4-state Potts model on the close-packed bilayer, with J₁, J₁′ and J₂

The infinite close-packed bilayer consists of the integer points (x, y, z) with z = 0 or 1 and x − y ≡ z mod 3, with metric R² = x² + xy + y² + 2z². Each site has one of 4 colours s, and H = Σ J δ(sᵢ, sⱼ), counting each pair once, with couplings labelled by symmetry class.

class | R² | example | pairs per site
1 | 3 | (0,0,0) to (1,1,0), Δz = 0 | 3
1′ | 3 | (0,0,0) to (1,0,1), Δz = ±1 | 3/2
2 | 6 | (0,0,0) to (0,2,1) | 3/2

Bound the ground-state energy per site, E₀, for (J₁, J₁′, J₂) = (6, −2, −1), (4, 4, 1) and (3, 1, 1).

With spatial averages P = ⟨δ(sᵢ, sⱼ)⟩, the energy per site is E = 3J₁P₁ + (3/2)J₁′P₁′ + (3/2)J₂P₂. An inequality that holds in every state of a small cluster can be averaged over all the cluster's symmetry images. That makes it a linear constraint on these moments in any configuration, periodic or not. Below, a, b, c, … are the values on a cluster's sites, in order, and brackets give the classes of their pairs. Each step adds a constraint that the last optimum violates, and minimizes E again. The steps were picked from a wider search, with the final certificate known.

For (6, −2, −1), E = 18P₁ − 3P₁′ − (3/2)P₂. Term by term, E ≥ −9/2 at the moments (P₁, P₁′, P₂) = (0, 1, 1).
On the equilateral triangle a (0,0,0), b (1,1,0), c (1,0,1) [ab in class 1; ac, bc in 1′], weights 1, 1, −1 give ⟨Σ N²⟩ = 3 + 2P₁ − 4P₁′ ≥ 1, or L₁ = 1 + P₁ − 2P₁′ ≥ 0. Here N is the total weight of the sites of one colour, and 4 integers with a given sum have the least Σ N² when as equal as possible. It was −1 at the last optimum; now linear programming gives E ≥ −3 at (0, 1/2, 1).
On the right triangle a (0,0,0), b (1,1,0), c (0,2,1) [ab in 1; bc in 1′; ac in 2], weights 1, 1, −1 give ⟨Σ N²⟩ = 3 + 2P₁ − 2P₁′ − 2P₂ ≥ 1, or L₂ = 1 + P₁ − P₁′ − P₂ ≥ 0. It was −1/2; now E ≥ −9/4 at (0, 1/2, 1/2).
On the tetrahedron a (0,0,0), b (1,1,0), c (−1,2,0), d (1,0,1) [ab, ac, bc in 1; ad, bd in 1′; cd in 2], weights 1, 1, 1, −1 give ⟨Σ N²⟩ = 4 + 6P₁ − 4P₁′ − 2P₂ ≥ 1+1, or L₃ = 1 + 3P₁ − 2P₁′ − P₂ ≥ 0. It was −1/2; now E ≥ −3/2 at (0, 1/2, 0).
The certificate is E + 3/2 = (3/2)L₃ + (27/2)P₁, in which no term is negative. From above, a search of periodic cells suggests colour 1 at (0,0,0), (0,2,1); colour 2 at (1,1,0), (1,3,1); colour 3 at (0,3,0), (2,1,1); otherwise colour 4, with periods (2,2,0), (−2,4,0) (8-site cell). Per cell 0 of 24, 0 of 12 and 12 of 12 pairs are alike, and the moments are (0, 0, 1), so E₀ = −3/2.
Relative to the ordering energy (a uniformly random configuration’s energy minus this one’s), 27/8 + 3/2 = 39/8, the gap went 62%, 31%, 15%, 0, and dropping one constraint reopens it to 15% (L₃). The simpler choice of colour 1 everywhere has moments (1, 1, 1), so the certificate's nonzero terms are L₃ = 1 and P₁ = 1, and it lies (3/2)·1 + (27/2)·1 = 15 above the lower bound.

For (4, 4, 1), E = 12P₁ + 6P₁′ + (3/2)P₂. With L₁ to L₃, E ≥ 0 at (0, 0, 0).
On a (0,0,0), b (1,1,0), c (−1,2,0), d (1,0,1), e (0,2,1) [ab, ac, bc, de in 1; ad, bd, be, ce in 1′; ae, cd in 2], unit weights give ⟨Σ N²⟩ = 5 + 8P₁ + 8P₁′ + 4P₂ ≥ 4+1+1+1, or L₄ = −1 + 4P₁ + 4P₁′ + 2P₂ ≥ 0. It was −1; now E ≥ 3/4 at (0, 0, 1/2).
On the regular octahedron a (0,0,0), b (1,1,0), c (−1,2,0), d (1,0,1), e (−1,1,1), f (0,2,1) [ab, ac, bc, de, df, ef in 1; ad, ae, bd, bf, ce, cf in 1′; af, be, cd in 2], unit weights give ⟨Σ N²⟩ = 6 + 12P₁ + 12P₁′ + 6P₂ ≥ 4+4+1+1, or L₅ = −2 + 6P₁ + 6P₁′ + 3P₂ ≥ 0. It was −1/2; now E ≥ 1 at (0, 0, 2/3).
The certificate is E − 1 = (1/2)L₅ + 9P₁ + 3P₁′. Take colour 1 where y + 2z ≡ 0 mod 4; colour 2 for 2; colour 3 for 3; otherwise colour 4 (8-site cell). Per cell 0 of 24, 0 of 12 and 8 of 12 pairs are alike, which matches the optimum, so E₀ = 1.
Relative to the ordering energy, 39/8 − 1 = 31/8, the gap went 26%, 6.5%, 0, and dropping one constraint reopens it to 6.5% (L₅). For general couplings the multipliers are J₂/2 on L₅, 3J₁ − 3J₂ on P₁ and (3J₁′ − 6J₂)/2 on P₁′. Varying J₁′ alone, the proof holds for J₁′ ≥ 2. Below 2 the structure is beaten by colour 1 at (0,0,0), (1,0,1); colour 2 at (0,3,0), (1,3,1); colour 3 at (1,1,0), (2,1,1); otherwise colour 4, with periods (2,2,0), (−2,4,0) (8-site cell), with moments (0, 1/3, 0).

For (3, 1, 1), E = 9P₁ + (3/2)P₁′ + (3/2)P₂. With L₁ to L₅, E ≥ 1/2 at (0, 1/3, 0).
The certificate is E − 1/2 = (1/4)L₅ + (15/2)P₁ + (3/4)P₂. Take colour 1 at (0,0,0), (1,0,1); colour 2 at (0,3,0), (1,3,1); colour 3 at (1,1,0), (2,1,1); otherwise colour 4, with periods (2,2,0), (−2,4,0) (8-site cell). Per cell 0 of 24, 4 of 12 and 0 of 12 pairs are alike, which matches the optimum, so E₀ = 1/2.
Relative to the ordering energy, 3 − 1/2 = 5/2, dropping one constraint reopens the gap to 5.0% (L₅). As P₁′ = 1/3 + (1/6)L₅ − P₁ − (1/2)P₂, any configuration within ε of E₀ has 1/3 − (2/3)ε ≤ P₁′ ≤ 1/3 + (2/3)ε.

The searches whose results were kept took under 0.01 s, with candidate clusters and inequalities already listed.